The best order of 5 unequal ions in a linear harmonic trap

5 classical particles move on the x axis: 4 of kind A (charge q = 3, trap energy 1.5x²) and 1 of kind B (charge q = 4, trap energy x²). A pair at distance r adds qq′/r. Find the order in the ground state, and enclose its energy E₀.

Bounds, including the cost of other orders, are rounded outwards (lower ones down, upper ones up), and the closest rival's energy down and its slack up. Percentages come from the printed bounds.

Clusters first. Write each trap energy as kx²/2. The k total 14, so Lagrange's identity bounds the trap energy below by Σ_pairs kk′r²/28, and each pair can be minimized alone.
pair | number | energy | best r | minimum
AA | 6 | (9/28)r² + 9/r | 2.41 | 5.6013
AB | 4 | (3/14)r² + 12/r | 3.037 | 5.9277
So E₀ ≥ 57.31. The sum of a triple's three such pair energies has the minimum (certified as below) AAA 18.749 (×4), AAB 18.879 (×6). Each pair lies in 3 triples, and dividing the total by 3 gives E₀ ≥ 62.75. The 5 clusters of 4, divided by 3, give 66.78.

In a fixed order each pair energy is convex in x′ − x, so it lies above its tangent at trial positions, a constant force qq′/r². The particles then decouple. With G the net force on one from the others, minimizing kx²/2 − Gx gives E ≥ E_trial − Σ (kx − G)²/(2k) for that whole order. Take AAAAB at −2.4, −1.1, 0.1, 1.4, 3.1. For each later particle, a row gives the distance, the pair energy and the force on that particle.
A₁ | 1.3, 6.923, 5.325 | 2.5, 3.6, 1.44 | 3.8, 2.368, 0.623 | 5.5, 2.182, 0.397
A₂ | 1.2, 7.5, 6.25 | 2.5, 3.6, 1.44 | 4.2, 2.857, 0.68
A₃ | 1.3, 6.923, 5.325 | 3, 4, 1.333
A₄ | 1.7, 7.059, 4.152
particle | G | kx | slack
A₁ | −7.785 | −7.2 | 0.0570
A₂ | −3.045 | −3.3 | 0.0108
A₃ | 1.032 | 0.3 | 0.0893
A₄ | 3.236 | 4.2 | 0.155
B₅ | 6.562 | 6.2 | 0.0328
The rows' pair energies sum to 15.073 + 13.957 + 10.923 + 7.059, and the trap adds 23.020. The minimum for AAAAB is therefore in [69.68, 70.04].

trial for AAAAB | lower | upper | gap/E₀
equal spacing 1.4 from −2.6, matched to the equilibrium | 64.5 | 71.0 | 9.3%
equilibrium rounded to 0.1 | 69.68 | 70.04 | 0.51%
equilibrium rounded to 0.01 | 69.9854 | 69.9897 | 0.0061%
equilibrium rounded to 0.001 | 69.989208 | 69.989279 | 0.00010%
Measured from the final upper bound, the cluster bounds leave 18%, 10% and 4.6%.

The closest rival, AAABA, taken at −2.5, −1.2, 0, 1.4, 2.8, has the unbalanced forces −0.375, 0.338, 0.42, −0.236, −0.247, so it can't go below its energy less its slack, 75.275 − 0.096 = 75.179. Certifying all 3 orders (up to reflection) at their equilibria, in interval arithmetic, took under 0.01 s.
rank | order | spacings | E, at least
1 | AAAAB | 1.35, 1.21, 1.24, 1.76 | 69.989271
2 | AAABA | 1.33, 1.20, 1.37, 1.39 | 75.26
3 | AABAA | 1.32, 1.30, 1.30, 1.32 | 76.69
The first equilibrium's energy is at most 69.989272. So 69.989271 ≤ E₀ ≤ 69.989272, and the ground state is AAAAB. Any inequivalent order costs at least 5.2 more, about 7.4% of E₀.